An interlayer exciton above a metal gate in a magnetic field

The carriers' planes are d = 0.25 apart, and the nearer is 15 from the gate, so v = 1/√(r² + 0.0625) − 1/√(r² + 915.0625). In excitonic units the relative motion in the continuum plane has H = −½∇² + V, with V = −v + 0.005r² for equal masses and zero pseudomomentum in a field B = 0.2. Enclose E, the lowest level with angular momentum m = 0.

Bounds are rounded outwards (lower ones down, upper ones up), and coefficients so as to raise the parabola. Gaps and percentages come from the printed numbers.

Near 0, v ≈ 480/121, and far out v ≈ 457.5/r³. Since V ≥ −1/r, the Coulomb level with no nodes, n = 1/2, gives E ≥ −1²/(2·0.5²) = −2. V is concave in r², so it lies below the parabola −1.274 + 0.3534r² that touches at r = 1.1. Its frequency is ω = √0.7068, so E ≤ −1.274 + ω ≤ −0.433.

The positive function ψ = (r + 0.28)^(0.42) exp(−1.5r) has
  Hψ/ψ = V − 1.125 + 1.38/(r + 0.28) + 0.1218/(r + 0.28)².
Interval arithmetic shows that this exceeds −0.951 everywhere, so by Barta's theorem E does too.
Some values, each from the unrounded v:
r | r·v | V | parabola | Hψ/ψ
0.03 | 0.118 | −3.94 | −1.27 | 0.656
0.09 | 0.336 | −3.73 | −1.27 | −0.236
0.2 | 0.618 | −3.09 | −1.26 | −0.812
0.4 | 0.835 | −2.09 | −1.22 | −0.918
0.7 | 0.919 | −1.31 | −1.10 | −0.900
0.9 | 0.934 | −1.03 | −0.988 | −0.902
1 | 0.937 | −0.932 | −0.921 | −0.905
2 | 0.926 | −0.443 | 0.140 | −0.939
4 | 0.867 | −0.137 | 4.38 | −0.933

Temple's E ≥ ⟨H⟩ − variance/(ρ − ⟨H⟩) needs a floor ρ under all but one level of m = 0. Counting nodes in a staircase below V gives ρ = −0.053. The trial φ = (1 + 1.9r)exp(−1.9r) has Hφ = (3.61 − 3.4295r)exp(−1.9r) + Vφ, so ⟨H⟩ ≈ 0.6017 − 1.4838 + 0.0046 = −0.8775, the first term being kinetic, with variance 0.00988. Subtracting 0.00988/0.825 gives E ≥ −0.890.

Lehmann's and Ritz's bounds from (1 + αr)exp(−αr), with a geometric sequence of α chosen afresh in each row. The moments (uncertified) are Ritz's, and the variance is that of the mixture with the highest Temple bound. Gaps are relative to the last ⟨v⟩.
functions | first α | ratio | ⟨r⟩ | ⟨v⟩ | variance | lower | upper | gap/⟨v⟩ | seconds, given the α
1 | 1.9 | – | 0.819 | 1.48 | 0.0099 | −0.890 | −0.877 | 0.0092 | 0.02
2 | 1.4 | 1.5 | 0.888 | 1.41 | 0.0035 | −0.8867 | −0.8831 | 0.0026 | 0.03
3 | 1.7 | 2 | 0.877 | 1.42 | 0.0011 | −0.88413 | −0.88313 | 7.1e-4 | 0.03
5 | 0.9 | 2 | 0.891 | 1.42 | 0.0017 | −0.88358 | −0.88333 | 1.8e-4 | 0.05
8 | 1 | 1.5 | 0.892 | 1.41 | 4.6e-6 | −0.88351861 | −0.88351836 | 1.8e-7 | 0.06

So −0.88351861 ≤ E ≤ −0.88351836. Half of the variance comes from r < 1.5 with one function, and from r < 3.7 with 8. Relative to ⟨v⟩, the earlier lower bounds fall short of the best upper one by 79% (Coulomb) and 4.8% (Barta).

Some low levels:
m, level | parabola | lower | upper
0, 1 | −0.433 | −0.8836 | −0.8835
1, 1 | −0.0322 | −0.1335 | −0.1334
0, 2 | 0.1344 | −0.0460 | −0.0459
2, 1 | 0.1344 | 0.0963 | 0.0964
1, 2 | 0.2661 | 0.1605 | 0.1606
0, 3 | 0.3859 | 0.2345 | 0.2346
So 2p lies at least 0.0874 below 2s.